Three charged spinless bosons on a sphere around a monopole

Three charged spinless bosons move on a continuous sphere of radius R = 5 bohr, pierced evenly by one flux quantum (all Landau levels, no Zeeman term). In units of R and ħ²/mR², and with kinetic momenta π, H = Σ½πᵢ² + ΣV over three pairs, with V = 5/r along the chord r. E is the lowest level with L = 3/2.

Bounds are rounded outwards (lower ones down, upper ones up). Gaps come from the printed numbers.

Shells l = 1/2, 3/2, 5/2, 7/2, … have energies 0.25, 1.75, 4.25, 7.75, … This symmetry first occurs in the configuration (1/2)³, and has 1, 1, 1, 1, 1, 2, 2, … multiplets at kinetic energies 0.75, 2.25, 3.75, 4.75, 5.25, 6.25, 7.75, … So r ≤ 2 gives E ≥ 0.75 + 3 × 2.5 = 8.25.

In Legendre polynomials 1/r = ΣPₖ and r = 4/3 − (4/5)P₁ − (4/21)P₂ − … By exchange symmetry and angular momentum J, that state and the first of some other symmetries have these numbers of pairs.
pair | J | ⟨1/r⟩ = ⟨P₀⟩ + ⟨P₁⟩ + … | ⟨r⟩ | L = 3/2 | L = 1/2 | L = 5/2
(1/2)², symmetric | 1 | 1 + 1/9 = 10/9 | 56/45 | 3 | 1 | 1
(1/2)(3/2), symmetric | 1 | 1 − 2/9 + 1/5 = 44/45 | 464/315 | 0 | 2 | 0
(1/2)(3/2), symmetric | 2 | 1 + 2/5 + 1/25 = 36/25 | 176/175 | 0 | 0 | 2
For L = 3/2, first order is 0.75 + 5 × (3.3333), so E ≤ 17.417. Bazley's V ≥ Π(ΠV⁻¹Π)⁻¹Π, with Π projecting on this configuration, puts 1/⟨r⟩ for ⟨1/r⟩, giving 0.75 + 5 × (2.4107) ≈ 12.804, but the untouched levels start at 2.25, so only that much is proved.

Projecting V + c on all products under a kinetic cut leaves the others above cut − 3c. For example 1/(V + 11.2) ≈ 0.0646 − 0.0138P₁ − 0.00901P₂ − 0.00639P₃ − … Against Rayleigh–Ritz there, relative to the Coulomb shift 11.4:
cut | multiplets | c | lower | upper | gap | time
3.75 | 2 | 0 | 3.750 | 13.960 | 90% | 4 ms
6.25 | 5 | 0 | 6.250 | 12.720 | 57% | 7 ms
10.25 | 11 | 0 | 10.250 | 12.161 | 17% | 20 ms
17.25 | 25 | 1.7 | 12.129 | 12.146 | 0.15% | 60 ms
28.75 | 53 | 5.5 | 12.132 | 12.143 | 0.096% | 0.25 s
45.75 | 107 | 11.2 | 12.1339 | 12.1406 | 0.059% | 3.2 s
At the last cut c = 0 would give 12.1320. Altogether 12.1339 ≤ E ≤ 12.1406. In the trial state's main configurations, the projected (and trial) state has weight 0.472 (0.468) in (1/2)³, 0.366 (0.366) in (1/2)²(3/2), 0.057 (0.058) in (3/2)³, 0.045 (0.046) in (1/2)²(5/2) and 0.030 (0.031) in (1/2)(3/2)(5/2), and its pairs average P₁ ≈ −0.300 (−0.300), P₂ ≈ −0.051 (−0.052) and P₃ ≈ 0.022 (0.022).

The same method encloses those other symmetries' lowest levels.
symmetry | first in | first order | lowest level | against E
L = 1/2 | (1/2)²(3/2) | 2.25 + 5 × (1.1111 + 1.9556) ≈ 17.584 | [14.407, 14.439] | 2.2664 to 2.3051 above
L = 5/2 | (1/2)²(3/2) | 2.25 + 5 × (1.1111 + 2.8800) ≈ 22.206 | [14.5741, 14.5798] | 2.4335 to 2.4459 above